Raising a lower bound with cutting planes, one fixed square at a time: one S–H σ bond and one lone pair of methanethiol with its S–H6 bond stretched to 2.80 Å

Methanethiol (CH₄S, SMILES CS), with its S–H6 bond stretched from 1.33 to 2.80 Å. We keep 4 electrons in 3 localized RHF/6-31G orbitals, and freeze the other 22. Filled in the mean field: 1 = σ(S–H6), 2 = p(S). Empty: 3 = σ*(S–H6).

Let a_p and b_p remove an up and a down electron from orbital p, and E_pq = a_p†a_q + b_p†b_q. Then H = Σ h_pq E_pq + ½ Σ (pq|rs) (E_pq E_rs − δ_qr E_ps) is defined by these rounded integrals, with h_pq = h_qp and (pq|rs) = (qp|rs) = (rs|pq). Any others are set to zero. That can drop small repulsion integrals, apart from their mean field, which we add to h. With that and the rounding, this H is only a model of the active space. Energies are in millihartree.
h11 = −1285, h22 = −1433, h33 = −1224, h13 = −181
(11|11) = 366, (11|22) = 292, (11|33) = 376, (22|22) = 474, (22|33) = 308, (33|33) = 403
(12|12) = 13, (13|13) = 164, (23|23) = 14
(11|13) = −37, (22|13) = 116, (33|13) = −43
(12|23) = 13

E₀ is the lowest energy of this finite-basis H for N↑ = 2 up and N↓ = 2 down electrons. Write u_p = a_p†a_p and d_p = b_p†b_p for the occupations. ⟨H⟩ is linear in the moments, the expectation values of normal-ordered products, which make up the reduced density matrices (RDMs). As H is real, we can take the state to be real, so that a product and its adjoint have the same moment. We also average every state over exchanging up and down, so that ⟨d1⟩ = ⟨u1⟩ and so on. Minimizing ⟨H⟩ over all values of the moments that meet a chosen set of necessary conditions is a semidefinite program, and gives a lower bound (the variational 2-RDM method, or bootstrap).

The N-representability conditions that we impose are:
- Sum rules: ⟨(N↑ − 2)X⟩ = ⟨(N↓ − 2)X⟩ = 0, where X is 1, a_p†a_q or b_p†b_q.
- Box bounds: a product of occupations has a moment between 0 and 1, and any other moment is within ±0.5.
- ⟨A†A⟩ ≥ 0 for each single operator A that is a product of one or two creators or annihilators.
- The square O†O has ⟨O†O⟩ ≥ 0 for every real combination O of the operators in a chosen basis, so that their moment matrix ⟨A†B⟩ is positive semidefinite. It has a block for each way of changing N↑ and N↓, up to exchanging them: a†a (with b†b and 1), a†b, aa, ba, a†a†, a†b†, a and a†. Complete blocks give the P (pair), Q (hole pair) and G (particle–hole) conditions. With only two holes, Q alone would already be exact.

This H is small enough to diagonalize, so we do that first. To make a trial state, we take the main kets of the exact lowest state, and optimize and round their amplitudes. This trial state, which we don't normalize, gives an upper bound. In its kets, pq creates the singlet pair a_p†b_q† + a_q†b_p†, and pp creates a_p†b_p†.
ψ = 50|11 22⟩ − 27|22 33⟩
Its energy is U ≈ −3541.238, and its correlation energy, counted from its first ket, is 87. The orbitals hold 1.55, 2.00 and 0.45 electrons. By the gap we mean U minus the lower bound, and by a gain or loss a rise or fall of the lower bound. We also solve with complete blocks beforehand, and use that bound and E₀ to judge our progress and decide when to stop.

We start with the operators that come nearest to annihilating ψ, those whose ⟨A†A⟩ in ψ is under 0.7 times its average over all states with this number and spin:
Block a†a: a1†a2, a1†a3, a2†a1, a2†a3, u3, b1†b2, b1†b3, b2†b1, b2†b3, d3
Block a†b: a1†b1, a2†b1, a2†b2, a2†b3, a3†b3
Block aa: a3a1, a3a2
Block ba: b3a1, b3a2, b1a3, b2a3, b3a3
Block a†b†: all but a1†b1† and a3†b3†
Block a: a3
Block a†: a1†, a2†
The bound is then −3699.6.

Instead of enlarging the basis, we now add cutting planes: single conditions ⟨O†O⟩ ≥ 0, in which O has up to 3 terms with fixed coefficients. The most violated cut on a few operators is the lowest eigenvector of their moment matrix at the minimizer. We also try 1 − θ times that matrix plus θ times the trial state's, which favours an O that nearly annihilates ψ. The eigenvectors are scaled and rounded to integers.

If the square averages to −v at the minimizer and to s in ψ, then moving the minimizer a fraction v/(v + s) of the way to ψ satisfies the cut. So its gain has the ceiling gap × v/(v + s). At each step we search all the operators, in the basis or not, for small sets that give a violated cut, and shortlist up to ten by cheap estimates that use ψ. We make their cuts for θ = 0, 0.5, 0.8 and 0.95, and discard any that the minimizer satisfies. We try the rest by solving again, and keep the best. Those that we show or work through are picked afterwards: the winner, and a random sample that favours cuts from the same set. Choices are made before rounding, and ties or very near ties are broken arbitrarily. Gains, losses and computed bounds follow from the rounded gaps, so a very small gain or loss shows as zero. Moments, matrix entries, weights and other diagnostics are each rounded from unrounded values, so they can disagree in the last digits, or show as zero when small. Numbers are computed in floating point unless they are called proved. Proved bounds are rounded outwards, and the windows between them come from the printed numbers, as do percentages. By the minimizer we mean the optimal moments, taken near their analytic centre if they aren't unique.

The dual solution is a certificate: it writes ⟨H⟩ as the bound plus nonnegative terms, such as weighted squares. A term's slack is its value in ψ, so the slacks add up to the gap and show where the bound, or ψ, falls short. In a tight certificate, an operator's square can therefore have a large weight only if the operator nearly annihilates ψ. A certificate's split into squares isn't unique, so squares that we quote in different places can come from different splits.

Step 1. The gap is 158.4. We try 17 cuts, and show 6.
Terms with most slack, taking at most one from each block: the square of a1†b1† with weight 269 has 61; the square of a3†b3† with weight 66 has 51.
The minimizer has ⟨u1d3⟩ = 0.5 (0.00 in ψ). For A = a1†b3 and B = a3†b1,
⟨A†A⟩ = ⟨u3⟩ − ⟨u1d3⟩ = 0.044
⟨A†B⟩ = −⟨a1†b1†b3a3⟩ = 0.5, ⟨B†B⟩ = ⟨u1⟩ − ⟨u1d3⟩ = 0.085
In ψ, these entries are 0.23; 0.42, 0.77.
θ | O | ⟨O†O⟩ | in ψ | ceiling | gain
0 | A − B | −0.87 | 0.16 | 134 | 65.6
0.5 | 3A − 2B | −5.3 | 0.11 | 155 | 89.1
0.95 | 5A − 3B | −13 | 0.1 | 157 | 85.8
0.95 | 5 a1†b1† + 4 a2†b2† + 3 a3†b3† | −36 | 0.1 | 158 | 32.7
0.95 | 5 a1†b1† + 3 a3†b3† | −15 | 0.1 | 157 | 131.2
0.5 | 2 a2†b2† + a3†b3† | −2.0 | 0.77 | 114 | 14.0
We keep the square of 5 a1†b1† + 3 a3†b3†. To see why a1†b1† and a3†b3† go together, note that a1†b1†|22 33⟩ = a3†b3†|11 22⟩. These kets have amplitudes −27 and 50 in ψ, so they cancel in a1†b1† + 0.54 a3†b3†. Its square averages to 0 in ψ, against 0.23 for a1†b1† alone.

Step 2. The gap is 27.16. We try 24 cuts, and show 8.
Terms with most slack: 28(0.5 + ⟨a2†b2†b3a3⟩) has 14.
The minimizer has ⟨a2†b2†b3a3⟩ = −0.5 (0.00 in ψ; coefficient 28 in ⟨H⟩, counting every term with this moment) and ⟨u3d3⟩ = 0 (0.23 in ψ). For A = b3a3, B = b1a1 and C = b2a2,
⟨A†A⟩ = ⟨u3d3⟩ = 0
⟨A†B⟩ = ⟨a1†b1†b3a3⟩ = −0.300, ⟨B†B⟩ = ⟨u1d1⟩ = 1
⟨A†C⟩ = ⟨a2†b2†b3a3⟩ = −0.5, ⟨B†C⟩ = ⟨a1†b1†b2a2⟩ = 0, ⟨C†C⟩ = ⟨u2d2⟩ = 1
In ψ, these entries are 0.2258; −0.418, 0.774; 0, 0, 1.
θ | O | ⟨O†O⟩ | in ψ | ceiling | gain
0 | 3A + B + C | −2.8 | 1.3 | 18.5 | 13.06
0.5 | 5A + 2B + C | −6.0 | 1.4 | 22.0 | 16.80
0.8 | 8A + 4B + C | −10 | 1.1 | 24.5 | 11.81
0.95 | 25A + 13B + C | −50 | 1.2 | 26.5 | 5.49
0.8 | 6 b2†b3 + a3†a2 | −5.0 | 0.77 | 23.5 | 11.37
0.5 | 3 a2†b3 − a3†b2 | −2.0 | 0.77 | 19.6 | 9.33
0.95 | 12 a1†b3† − 12 a2†b2† − a3†b3† | −23 | 0.8 | 26.2 | 3.83
0 | 2 a2†b2† + a3†b3† | −1.0 | 0.77 | 15.3 | 7.00
We keep the square of 5 b3a3 + 2 b1a1 + b2a2. Note that b3a3|22 33⟩ = b1a1|11 22⟩. These kets have amplitudes −27 and 50 in ψ, so they cancel in b3a3 + 0.54 b1a1. Its square averages to 0 in ψ, against 0.23 for b3a3 alone.

Step 3. The gap is 10.36. We try 22 cuts, and show 7.
Terms with most slack: the square of b3a3 + 0.4 b1a1 + 0.2 b2a2 with weight 70 has 3.9; the square of u3 − d3 + 0.67 a1†a3 − 0.67 b1†b3 with weight 6.7 has 1.4.
The minimizer has ⟨a1†a3⟩ = −0.5 (0.00 in ψ; coefficient −724 in ⟨H⟩) and ⟨u1d1⟩ = 1 (0.77 in ψ). For A = a1†b1, B = a1†b3 and C = a3†b1,
⟨A†A⟩ = ⟨u1⟩ − ⟨u1d1⟩ = 0
⟨A†B⟩ = ⟨a1†a3⟩ − ⟨d1a1†a3⟩ = 0, ⟨B†B⟩ = ⟨u3⟩ − ⟨u1d3⟩ = 0
⟨A†C⟩ = −⟨d1a1†a3⟩ = 0.5, ⟨B†C⟩ = −⟨a1†b1†b3a3⟩ = 0.30, ⟨C†C⟩ = ⟨u1⟩ − ⟨u1d3⟩ = 1
In ψ, these entries are 0; 0, 0.23; 0, 0.42, 0.77.
θ | O | ⟨O†O⟩ | in ψ | ceiling | gain
0 | 2A + B − C | −1.6 | 0.16 | 9.4 | 1.60
0.5 | 2A + 2B − C | −2.2 | <0.01 | 10.4 | 2.20
0.95 | 6A + 5B − 3C | −18 | 0.1 | 10.3 | 2.00
0.5 | 3 a1†a3 + d2 + b3†b1 | −3.8 | 1.3 | 7.7 | 1.90
0.8 | 6 b1†b3 + 3 a3†a1 + d2 | −10 | 1.0 | 9.4 | 2.18
0.5 | 2 a1†b1 − 2 a3†b3 − a3†b1 | −3.0 | 0.77 | 8.2 | 1.50
0.8 | 4 a1†b3† + 4 a3†b1† − a3†b3† | −7.0 | 0.77 | 9.3 | 1.75
We keep the square of 2 a1†b1 + 2 a1†b3 − a3†b1. Note that a1†b3|22 33⟩ = −a3†b1|11 22⟩. These kets have amplitudes −27 and 50 in ψ, so they cancel in a1†b3 − 0.54 a3†b1. Its square averages to 0 in ψ, against 0.23 for a1†b3 alone.

Step 4. The gap is 8.16. We try 20 cuts, and show 7.
Slack in each block or other part of the certificate, leaving out any that rounds to zero: box bounds 0.1, single operators 0.1, a†a 3.4, cuts 4.5, ba 0.1.
The minimizer has ⟨u1⟩ = 1 (0.77 in ψ). For A = a1†b1† and B = a3†b3†,
⟨A†A⟩ = 1 − 2⟨u1⟩ + ⟨u1d1⟩ = 0
⟨A†B⟩ = ⟨a1†b1†b3a3⟩ = −0.300, ⟨B†B⟩ = 1 − 2⟨u3⟩ + ⟨u3d3⟩ = 1
In ψ, these entries are 0.2258; −0.4181, 0.7742.
θ | O | ⟨O†O⟩ | in ψ | ceiling | gain
0 | 3A + B | −0.80 | 0.30 | 5.9 | 0.36
0.5 | 5A + 2B | −2.0 | 0.38 | 6.9 | 0.40
0.8 | 2A + B | −0.20 | 0.005 | 8.0 | 0.46
0.95 | 15A + 8B | −8.0 | 0.01 | 8.1 | 0.47
0.5 | 5 a1†a3 + 2 b3†b1 | −2.0 | 0.38 | 6.9 | 0.22
0.8 | 2 a1†b3 − a3†b1 | −0.20 | 0.005 | 8.0 | 0.17
0.95 | 15 b3a3 + 8 b1a1 | −8.0 | 0.01 | 8.1 | 0.07
We keep the square of 15 a1†b1† + 8 a3†b3†.

Step 5. The gap is 7.69. We try 19 cuts, and show 6.
The minimizer has ⟨a2†b2†b3a3⟩ = −0.40 (0.00 in ψ; coefficient 28 in ⟨H⟩) and ⟨u2d2⟩ = 0.71 (1.00 in ψ). For A = a2†b2†, B = a1†b1† and C = a3†b3†,
⟨A†A⟩ = 1 − 2⟨u2⟩ + ⟨u2d2⟩ = 0
⟨A†B⟩ = ⟨a1†b1†b2a2⟩ = −0.18, ⟨B†B⟩ = 1 − 2⟨u1⟩ + ⟨u1d1⟩ = 0.17
⟨A†C⟩ = ⟨a2†b2†b3a3⟩ = −0.397, ⟨B†C⟩ = ⟨a1†b1†b3a3⟩ = −0.306, ⟨C†C⟩ = 1 − 2⟨u3⟩ + ⟨u3d3⟩ = 0.54
In ψ, these entries are 0; 0, 0.226; 0, −0.418, 0.774.
θ | O | ⟨O†O⟩ | in ψ | ceiling | gain
0 | 2A + B + C | −2.2 | 0.16 | 7.2 | 5.38
0.5 | 3A + 2B + 2C | −6.5 | 0.66 | 7.0 | 4.90
0.8 | 2B + 2A + C | −3.0 | <0.01 | 7.7 | 5.73
0.95 | 6A + 5B + 3C | −25 | 0.1 | 7.7 | 6.44
0 | 3 a1†b3† + a1†b1† | −0.24 | 0.23 | 3.9 | 1.10
0.95 | 16 a2†b2† − 14 a1†b3† + a3†b3† | −22 | 0.8 | 7.4 | 2.34
We keep the square of 6 a2†b2† + 5 a1†b1† + 3 a3†b3†. Since a2†b2† puts an electron into the nearly full p(S), it nearly annihilates ψ, and its square averages to about 0 there.

Step 6. The gap is 1.252. We try 19 cuts, and show 8.
Slack by part: a†a 0.60, cuts 0.09, ba 0.56.
The minimizer has ⟨u2d2⟩ = 0.969 (1.000 in ψ) and ⟨a1†b1†b2a2⟩ = 0.06 (0.00 in ψ; coefficient 26 in ⟨H⟩). For A = a2†b2† and B = a1†b1†,
⟨A†A⟩ = 1 − 2⟨u2⟩ + ⟨u2d2⟩ = 0
⟨A†B⟩ = ⟨a1†b1†b2a2⟩ = 0.061, ⟨B†B⟩ = 1 − 2⟨u1⟩ + ⟨u1d1⟩ = 0.23
In ψ, these entries are 0; 0, 0.23.
θ | O | ⟨O†O⟩ | in ψ | ceiling | gain
0 | 4A − B | −0.26 | 0.23 | 0.66 | 0.316
0.5 | 6A − B | −0.50 | 0.23 | 0.86 | 0.379
0.8 | 14A − B | −1.5 | 0.23 | 1.09 | 0.443
0.95 | 40A − B | −4.7 | 0.23 | 1.19 | 0.472
0.8 | 23 a1†b3† + a1†b1† | −1.4 | 0.23 | 1.08 | 0.123
0 | 6 a3†b1† + a1†b1† | −0.20 | 0.23 | 0.58 | 0.212
0 | 4 a1†b3† − 4 a2†b2† − a3†b3† | −0.85 | 0.77 | 0.66 | 0.141
0.8 | 27 a2†b2† + a3†b3† | −4.8 | 0.77 | 1.08 | 0.518
We keep the square of 27 a2†b2† + a3†b3†.

Step 7. The gap is 0.734. We try 17 cuts, and show 5.
Slack by part: cuts 0.43, ba 0.30.
Terms with most slack: the square of b3a1 + b1a3 − 0.19 b3a3 with weight 37 has 0.30; the square of b3a3 + 0.4 b1a1 + 0.2 b2a2 with weight 4.2 has 0.23.
The minimizer has ⟨a2†b2†b3a3⟩ = −0.017 (0.000 in ψ; coefficient 28 in ⟨H⟩). For A = a2†b2† and B = a3†b3†,
⟨A†A⟩ = 1 − 2⟨u2⟩ + ⟨u2d2⟩ = 0
⟨A†B⟩ = ⟨a2†b2†b3a3⟩ = −0.0173, ⟨B†B⟩ = 1 − 2⟨u3⟩ + ⟨u3d3⟩ = 0.93
In ψ, these entries are 0; 0, 0.77.
θ | O | ⟨O†O⟩ | in ψ | ceiling | gain
0 | 40A + B | −0.45 | 0.77 | 0.271 | 0.063
0.8 | 2 a1†a3 + b3†b1 | −0.044 | 0.0050 | 0.66 | 0.173
0 | 3 b1†b3 + a3†a1 | −0.34 | 0.30 | 0.39 | 0.117
0 | 3 a1†b3 − a3†b1 | −0.34 | 0.30 | 0.39 | 0.117
0.95 | 17 a1†b1† + 9 a3†b3† | −0.42 | 0.025 | 0.69 | 0.216
We keep the square of 17 a1†b1† + 9 a3†b3†.

Step 8. The gap is 0.518. We try 16 cuts, and show 5.
Terms with most slack: the square of b3a1 + b1a3 − 0.18 b3a3 with weight 39 has 0.29; the square of a2†b2† + 0.04 a3†b3† with weight 167 has 0.18.
The minimizer has ⟨u2d2⟩ = 0.993 (1.000 in ψ). For A = a2†b2† and B = a1†b1†,
⟨A†A⟩ = 1 − 2⟨u2⟩ + ⟨u2d2⟩ = 0
⟨A†B⟩ = ⟨a1†b1†b2a2⟩ = 0.0071, ⟨B†B⟩ = 1 − 2⟨u1⟩ + ⟨u1d1⟩ = 0.22
In ψ, these entries are 0; 0, 0.23.
θ | O | ⟨O†O⟩ | in ψ | ceiling | gain
0 | 25A − B | −0.14 | 0.23 | 0.196 | 0.056
0.5 | 40A − B | −0.35 | 0.23 | 0.31 | 0.072
0.8 | 40 a1†b3† + a1†b1† | −1.3 | 0.23 | 0.44 | 0.036
0.8 | 40 a3†b1† + a1†b1† | −1.3 | 0.23 | 0.44 | 0.036
0 | 40 a2†b2† + a3†b3† | −0.37 | 0.77 | 0.168 | 0.058
We keep the square of 40 a2†b2† − a1†b1†.

Step 9. The gap is 0.446. We try 17 cuts, and show 5.
Slack by part: cuts 0.158, ba 0.288.
The minimizer has ⟨u1⟩ = 0.780 (0.774 in ψ) and ⟨a1†a3⟩ = −0.022 (0.000 in ψ; coefficient −724 in ⟨H⟩). For A = a1†b3† and B = a3†b3†,
⟨A†A⟩ = 1 − ⟨u1⟩ − ⟨u3⟩ + ⟨u1d3⟩ = 0
⟨A†B⟩ = −⟨a1†a3⟩ + ⟨d3a1†a3⟩ = 0.042, ⟨B†B⟩ = 1 − 2⟨u3⟩ + ⟨u3d3⟩ = 0.77
In ψ, these entries are 0; 0, 0.77.
θ | O | ⟨O†O⟩ | in ψ | ceiling | gain
0 | 15A − B | −0.49 | 0.77 | 0.173 | 0.026
0.5 | 28A − B | −1.6 | 0.77 | 0.30 | 0.053
0.5 | 18 a1†b3† + a1†b1† | −0.45 | 0.23 | 0.30 | 0.058
0.5 | 9 a1†b3† − 7 a1†b1† − 4 a3†b3† | −0.63 | 0.037 | 0.42 | 0.026
0.5 | 28 a3†b1† − a3†b3† | −1.6 | 0.77 | 0.30 | 0.053
We keep the square of 18 a1†b3† + a1†b1†.

Step 10. The gap is 0.388. We try 14 cuts, and show 7.
The minimizer has ⟨d1a1†a3⟩ = −0.04 (0.00 in ψ; coefficient −148 in ⟨H⟩) and ⟨u1d1⟩ = 0.778 (0.774 in ψ). For A = a1†b1, B = a3†b3 and C = a3†b1,
⟨A†A⟩ = ⟨u1⟩ − ⟨u1d1⟩ = 0.00178
⟨A†B⟩ = −⟨a1†b3†b1a3⟩ = 0.00108, ⟨B†B⟩ = ⟨u3⟩ − ⟨u3d3⟩ = 0.0026
⟨A†C⟩ = −⟨d1a1†a3⟩ = 0.0352, ⟨B†C⟩ = ⟨a1†a3⟩ − ⟨d3a1†a3⟩ = −0.0362, ⟨C†C⟩ = ⟨u1⟩ − ⟨u1d3⟩ = 0.776
In ψ, these entries are 0; 0, 0; 0, 0, 0.77.
θ | O | ⟨O†O⟩ | in ψ | ceiling | gain
0 | 10A − 9B − C | −0.39 | 0.77 | 0.130 | 0.012
0.5 | 19A − 16B − C | −1.1 | 0.77 | 0.228 | 0.021
0.8 | 40A − 30B − C | −1.6 | 0.77 | 0.262 | 0.020
0.8 | 11 a1†b1 + 11 a1†b3 − 6 a3†b1 | −0.45 | 0.003 | 0.39 | 0.009
0.5 | 8 a1†b3† − 7 a1†b1† − 4 a3†b3† | −0.42 | 0.037 | 0.36 | 0.011
0.8 | 39 a1†b3† + 39 a3†b1† − a3†b3† | −4.9 | 0.77 | 0.34 | 0.050
0 | 37 a2†b2† + a3†b3† | −0.16 | 0.77 | 0.067 | 0.007
We keep the square of 39 a1†b3† + 39 a3†b1† − a3†b3†.

Step 11. The gap is 0.338. We try 13 cuts, and show 7.
Terms with most slack: the square of a2†b2† + 0.04 a3†b3† with weight 120 has 0.13; the square of b3a1 + b1a3 − 0.09 b3a3 with weight 38 has 0.08; the square of a2†b2† + 0.83 a1†b1† + 0.5 a3†b3† with weight 19 has 0.037.
The minimizer has ⟨u1⟩ = 0.87 (0.77 in ψ). For A = a1†b1† and B = a3†b3†,
⟨A†A⟩ = 1 − 2⟨u1⟩ + ⟨u1d1⟩ = 0.1316
⟨A†B⟩ = ⟨a1†b1†b3a3⟩ = −0.3537, ⟨B†B⟩ = 1 − 2⟨u3⟩ + ⟨u3d3⟩ = 0.8667
In ψ, these entries are 0.22577; −0.41809, 0.7742.
θ | O | ⟨O†O⟩ | in ψ | ceiling | gain
0 | 5A + 2B | −0.32 | 0.38 | 0.155 | 0.023
0.5 | 11A + 5B | −1.3 | 0.68 | 0.222 | 0.033
0.8 | 25A + 13B | −1.2 | 0.19 | 0.292 | 0.044
0.8 | 25 a1†a3 + 13 b3†b1 | −0.80 | 0.19 | 0.273 | 0.020
0.5 | 11 b1†b3 + 5 a3†a1 | −1.2 | 0.68 | 0.216 | 0.031
0.8 | 25 a1†b3 − 13 a3†b1 | −1.0 | 0.19 | 0.284 | 0.035
0 | 40 a2†b2† + a3†b3† | −0.42 | 0.77 | 0.119 | 0.043
We keep the square of 25 a1†b1† + 13 a3†b3†.

Step 12, showing only what we keep:
step | gap | θ | O | ⟨O†O⟩ | in ψ | ceiling | gain
12 | 0.294 | 0 | 2 a1†b1 − 2 a1†b3 + a3†b1 | −0.054 | 0.0050 | 0.269 | 0.073

With 12 cuts, the bound is −3541.459 and the gap is 0.221. We stop here, because the gap meets our target of 0.264. We did try 11 more cuts, which would have gained up to 0.034, but we leave them out. These are the cuts' weights in the final certificate, and what each is now worth:
step | gain when added | weight now | loss if removed now
1 | 131.2 | 0 | 0.000
2 | 16.80 | 0 | 0.000
3 | 2.20 | 0 | 0.000
4 | 0.47 | 0 | 0.000
5 | 6.44 | 0.78 | 0.851
6 | 0.518 | 0 | 0.000
7 | 0.216 | 0.87 | 0.008
8 | 0.072 | 0.25 | 0.076
9 | 0.058 | 0 | 0.000
10 | 0.050 | 0.084 | 0.167
11 | 0.044 | 0.045 | 0.005
12 | 0.073 | 2.3 | 0.073
Putting the cuts' terms into the basis instead (6 more operators), so that the solver can choose the coefficients, leaves a gap of 0.164.

Completing every block, which gives all of P, Q and G, would leave a gap of 0.164. Adding the T1 and T2 conditions as well, ⟨O†O + OO†⟩ ≥ 0 for every cubic O, would leave 0.164.

For a proof in whole numbers, we take the conditions that we chose, and leave out operators or split blocks wherever that loses little. We then search for whole numbers near their sum-of-squares certificate for 100⟨H⟩, by lattice reduction and simulated annealing, having found nothing good enough for 10⟨H⟩, 20⟨H⟩ or 40⟨H⟩. Each Gram matrix Z below is given by its lower triangle. It is positive semidefinite, since in Gaussian elimination every pivot is positive, and so Σ Z_AB ⟨A†B⟩ ≥ 0.

b2†b1: 1830
a2†a1: 1300 1641
b1†b2: −107 −130 17
Pivots: 1830, 718, 6.7

a3†b1†: 4535
a1†b3†: 2711 4501
a2†b2†: 1292 1308 3413
Pivots: 4535, 2880, 2945

a2†b1†: 44617
a2†b3†: 31098 22520
a3†b2†: 2600 1400 1264
Pivots: 44617, 845, 911

Single squares, with |O|² = O†O: 250|2 a1†b1 − 2 a1†b3 + a3†b1|² + 77|6 a2†b2† + 5 a1†b1† + 3 a3†b3†|² + 22|40 a2†b2† − a1†b1†|² + 90|17 a1†b1† + 9 a3†b3†|² + 9|39 a1†b3† + 39 a3†b1† − a3†b3†|² + 3|25 a1†b1† + 13 a3†b3†|²
Sum rules: (N↑ − 2)(−84354 + 21136 u1 + 41200 a1†a3 + 38152 u2 + 20648 u3 + 7768 d1 − 15796 b1†b3 + 6015 d2 + 31801 d3)
Subtract the averages of all these from 100⟨H⟩. For example, these coefficients of 100⟨H⟩ split as follows:
⟨a1†a3⟩: −72400 = −596 (single squares) − 62196 (a†b†) − 9608 (sum rules)
⟨d1a1†a3⟩: −14800 = 1000 (single squares) − 15796 (sum rules) − 4 (remainder)
⟨u2a1†a3⟩: 41200 = 41200 (sum rules)
⟨a1†b2†b1a2⟩: 2600 = 2600 (a†a)
⟨a1†b1†b2a2⟩: 2600 = −260 (a†a) + 2860 (single squares)
⟨a1†b3†b2a2⟩: 5200 = 5200 (a†b†)
⟨a1†b2†b3a2⟩: 5200 = 5200 (a†b†)
⟨d2a1†a3⟩: 46400 = 62196 (a†b†) − 15796 (sum rules)
⟨a1†b1†b3a3⟩: 32800 = 32800 (single squares)
The remainder is −353239 − 910⟨u2⟩ + 616⟨u1u3⟩ + 467⟨u1d3⟩ − 4⟨d1a1†a3⟩ + 28⟨a2†b2†b3a3⟩, which by the box bounds is at least −354165.
So E₀ ≥ −354165/100. The computed bound was −3541.459, so this shorter proof gives up 0.191.

With the trial state, we have proved −3541.650 ≤ E₀ ≤ −3541.237, a window of 0.413, or 0.47% of ψ's correlation energy. Our earlier diagonalization gave E₀ ≈ −3541.402, so the lower bound is off by 0.248 and the upper by 0.165.